How low can the lattice energy of rigid-ion MgBeF₄ be, over all crystal structures?

Ions are modelled as classical hard spheres with central point charges: Mg²⁺ of radius 0.7 Å, Be²⁺ of radius 0.35 Å and F⁻ of radius 1.35 Å. Two ions that don't overlap have the energy Z_i Z_j/r, with r in Å, so the unit is e²/(4πε₀ Å), about 14.4 eV. The radii only define a model, which needn't reproduce a real compound. Bound E₀, the infimum of the Ewald energy per formula unit over all periodic arrangements with the composition MgBeF₄, at any density and with any cell.

Bounds are rounded outwards (lower ones down, upper ones up), and the separate crystals' energies up. Gaps come from the printed bounds, as does the final percentage saved, which is rounded up.

Onsager spreads each charge over its ion's surface. By Newton's theorem no pair energy changes, and the total with the self-energies Z²/(2R) is a nonnegative field energy. So E₀ ≥ −(4/0.7 + 4/0.35 + 4/1.35)/2 ≈ −(5.7143 + 11.4286 + 2.963)/2 ≥ −10.06. Shells of like sign may overlap, since that only lowers their repulsion. So the cations' shells can grow by δ if the anions' shrink by δ. The best δ solves 4/(0.7 + δ)² + 4/(0.35 + δ)² = 4/(1.35 − δ)², and δ = 0.59 gives E₀ ≥ −(4/1.29 + 4/0.94 + 4/0.76)/2 ≈ −(3.1008 + 4.2553 + 5.2632)/2 ≥ −6.31.

The contact distances are Mg–Mg 1.4, Mg–Be 1.05, Mg–F 2.05, Be–Be 0.7, Be–F 1.7, F–F 2.7, and the radius ratios are 0.52 and 0.26. Each structure type (or its antitype) below has its free parameters tuned within a range and is shrunk until ions touch. Only the nearest shells are listed.
type | F around Mg | F around Be | touching, to 0.5% | volume (Å³) | E, at most
zircon (c/a = 0.94) | 4 at 2.05, 4 at 2.50 | 4 at 1.70, 4 at 3.27 | Mg–F, Be–F, F–F | 69.5 | −4.868
TlAlF₄ (c/a = 1.71) | 8 at 3.02, 8 at 3.78 | 6 at 1.91, 16 at 4.27 | F–F | 95.1 | −4.138
The first is I4₁/amd (origin choice 1) with a = 6.666 and c/a = 0.939, Mg at (0, 0, 0), Be at (0, 0, 1/2), F at (0, 0.203, 0.335). Separate crystals, MgF₂ (rutile type, −2.3375) + BeF₂ (ideal cristobalite type, −2.6196), give −4.957, which is lower.
The zircon type lies 1.442 above the better smearing bound. No shells overlap in it, so all of that is field energy.

More generally, replace each pair energy by a smooth h_ij(r) that is no larger beyond contact. If the matrix of Fourier transforms ĥ_ij(k) is positive semidefinite, the sum of h over all pairs and self-pairs is a sum of squares over k, so E₀ ≥ −[h_MgMg(0) + h_BeBe(0) + 4h_FF(0)]/2. A semidefinite program takes h_ij as a Gaussian-smoothed pair energy plus a polynomial in r² times a Gaussian, and interval arithmetic verifies it. Its dual is the relaxed optimum, a set of neighbour shells (uncertified, and counted only above 0.02 neighbours) that no crystal need have. Gaps are relative to the best lattice energy found.
method | F touching Mg | F touching Be | h_MgMg(0), h_BeBe(0), h_FF(0) | lower bound | gap | seconds (per Gaussian width)
ionic radii | – | – | 5.714, 11.429, 0.741 | −10.06 | 103% | –
shifted radii | – | – | 3.101, 4.255, 1.316 | −6.31 | 27% | –
degree 3 | 5.99 | 6.61 | 2.399, 3.034, 1.316 | −5.349 | 7.9% | 1.0
degree 7 | 5.65 | 5.93 | 2.361, 2.973, 1.269 | −5.205 | 5.0% | 2.7
degree 15 | 5.62 | 5.86 | 2.36609, 2.98088, 1.25975 | −5.193 | 4.8% | 4.4
degree 23 | 5.62 | 5.86 | 2.3662, 2.9811, 1.2595 | −5.193 | 4.8% | 9.4
So −5.193 ≤ E₀ ≤ −4.957.

nearest shells | relaxed optimum | zircon type
Mg around Mg | 7.29 at 3.74, 2.21 at 4.54 | 4 at 3.68, 8 at 5.66
Be around Mg | 3.35 at 3.41, 10.3 at 5.46 | 2 at 3.13, 4 at 3.68
F around Mg | 5.62 at 2.05, 16.6 at 3.83 | 4 at 2.05, 4 at 2.50
Be around Be | 7.44 at 3.09, 3.98 at 3.75 | 4 at 3.68, 8 at 5.66
F around Be | 5.86 at 1.70, 22.4 at 3.48 | 4 at 1.70, 4 at 3.27
F around F | 12.4 at 2.70, 12.5 at 4.11 | 2 at 2.70–2.71, 2 at 2.82
Without the hard cores between like charges, the bound falls to −5.652, and the optimum has F–F pairs at 2.01.

So forming MgBeF₄ from the separate crystals above can save at most 4.8% of their lattice energy.